The second electron miniband of a nonpolar ZnO/MgZnO superlattice with six layers in 9.7 nm

At zero in-plane momentum, an electron's envelope u(z) has H = −(d/dz) p (d/dz) + V, with p = (38.1/m) meV nm² for a relative mass m. These model layers repeat without end:

layer | material | d (nm) | V (meV) | m
1 | Mg0.3Zn0.7O | 0.5 | 420 | 0.3
2 | ZnO | 3 | 0 | 0.24
3 | Mg0.1Zn0.9O | 1.2 | 140 | 0.26
4 | Mg0.3Zn0.7O | 1 | 420 | 0.3
5 | ZnO | 2.5 | 0 | 0.24
6 | Mg0.1Zn0.9O | 1.5 | 140 | 0.26

Enclose miniband 2 for all Bloch vectors, in meV.

All bounds are rounded outwards (lower ones down, upper ones up). Widths, gaps and percentages come from the printed bounds.

A free (Neumann) cut lets u jump, so it can only lower the levels. A hard (Dirichlet) one forces u = 0, and can only raise them. Neither leaves any dependence on the Bloch vector. Cutting all six interfaces leaves boxes with levels V + p(jπ/d)², from j = 0 if free and j = 1 if hard. Here p ≈ 127.0, 158.75, 146.54, 127.0, 158.75, 146.54 and pπ²/d² ≈ 5014, 174.1, 1004, 1253, 250.7, 642.8. Rounded outwards, the free levels start 0, 0, 140 and the hard ones 175, 251, 697.

Cutting through the middles of layers 1 and 4 leaves two wells.

between layers | lowest free levels ≥ | lowest hard levels ≤
1 and 4 | 50.7, 204.8 | 82.2, 304.6
4 and 1 | 71.2, 230.0 | 93.6, 335.8

Sorted, these put miniband 2 in [71.2, 93.6] and miniband 3 above 204.8, which proves a gap between them.

Each level is certified by a count. A layer's solution with end values u and w gives ⟨H − E⟩ = a(u² + w²) − 2buw, where q = √(|E − V|/p), a = pq cot qd and b = pq/sin qd (hyperbolic if E < V). Adding these forms gives an exact Schur complement, a cyclic matrix in which neighbouring interfaces couple by −b (the last by +b if u is antiperiodic). So the levels below E number Σ ⌊qd/π⌋, over layers with E > V, plus that matrix's negative pivots (Wittrick–Williams).

By Floquet theory the bottom of miniband 2 is the second antiperiodic level. At E = 81.6, with p and q unrounded in the later columns:

layer | E − V | q | qd | a | b
1 | −338.4 | 1.6324 | 0.816 | 308.044 | 227.848
2 | 81.6 | 0.7169 | 2.151 | −74.577 | 136.072
3 | −58.4 | 0.6313 | 0.758 | 144.628 | 111.173
4 | −338.4 | 1.6324 | 1.632 | 223.780 | 84.265
5 | 81.6 | 0.7169 | 1.792 | −25.640 | 116.668
6 | −58.4 | 0.6313 | 0.947 | 125.284 | 84.487

From the interface before layer 1, the diagonal is 433.328, 233.467, 70.051, 368.408, 198.140, 99.644 and the corner entry 84.487. These rounded entries have pivots 433, 114, −92.8, 502, 184, 0.012, of the same signs as the exact ones, so the count is 0 + 1 = 1 and the bottom is above 81.6.

The top of miniband 2 is the second periodic level. At E = 86.9:

layer | E − V | q | qd | a | b
1 | −333.1 | 1.6195 | 0.810 | 307.23 | 228.23
2 | 86.9 | 0.7399 | 2.220 | −89.07 | 147.41
3 | −53.1 | 0.6020 | 0.722 | 142.65 | 112.11
4 | −333.1 | 1.6195 | 1.620 | 222.46 | 84.77
5 | 86.9 | 0.7399 | 1.850 | −33.63 | 122.17
6 | −53.1 | 0.6020 | 0.903 | 122.90 | 85.58

From the interface before layer 1, the diagonal is 430.13, 218.16, 53.58, 365.11, 188.83, 89.27 and the corner entry −85.58. These rounded entries have pivots 430, 97.1, −170, 439, 172, −0.34, of the same signs as the exact ones, so the count is 0 + 2 = 2 and the top is below 86.9.

Bisecting on the same count gives the levels for each choice of cut:

cut at | bottom ≥ | top ≤ | excess over the last row's width | time
every interface | 0 | 251 | 4690% | –
every barrier | 71.2 | 93.6 | 327% | 0.3 s
middle of layer 1 only | 78.95 | 86.98 | 53% | 0.1 s on average
middle of layer 2 only | 69 | 203 | 2457% | –
middle of layer 3 only | 81.56 | 90.35 | 68% | –
middle of layer 4 only | 76.4 | 92.1 | 200% | –
middle of layer 5 only | 74 | 203 | 2362% | –
middle of layer 6 only | 66.7 | 102.9 | 591% | –
no cut | 81.60 | 86.84 | – | 83 ms

The free cut in layer 4 loses about 5.2 at the bottom. Adding γu² just after it and subtracting γu² just before it changes nothing in the uncut crystal, but makes the bound 80.09 at γ = 74, 81.60 at γ = 150 and 68.50 at γ = 300 meV nm. These γ are chosen from the uncut crystal's edge state, as about half, once and twice its p(du/dz)/u ≈ 148 there.

With no cut, the bottom is also at most 81.61 and the top at least 86.83, so the width lies in [5.22, 5.24]. Miniband 1 ends in [65.11, 65.12], so the gap below lies in [16.48, 16.50]. Miniband 3 starts in [215.06, 215.07], so the gap above lies in [128.22, 128.24].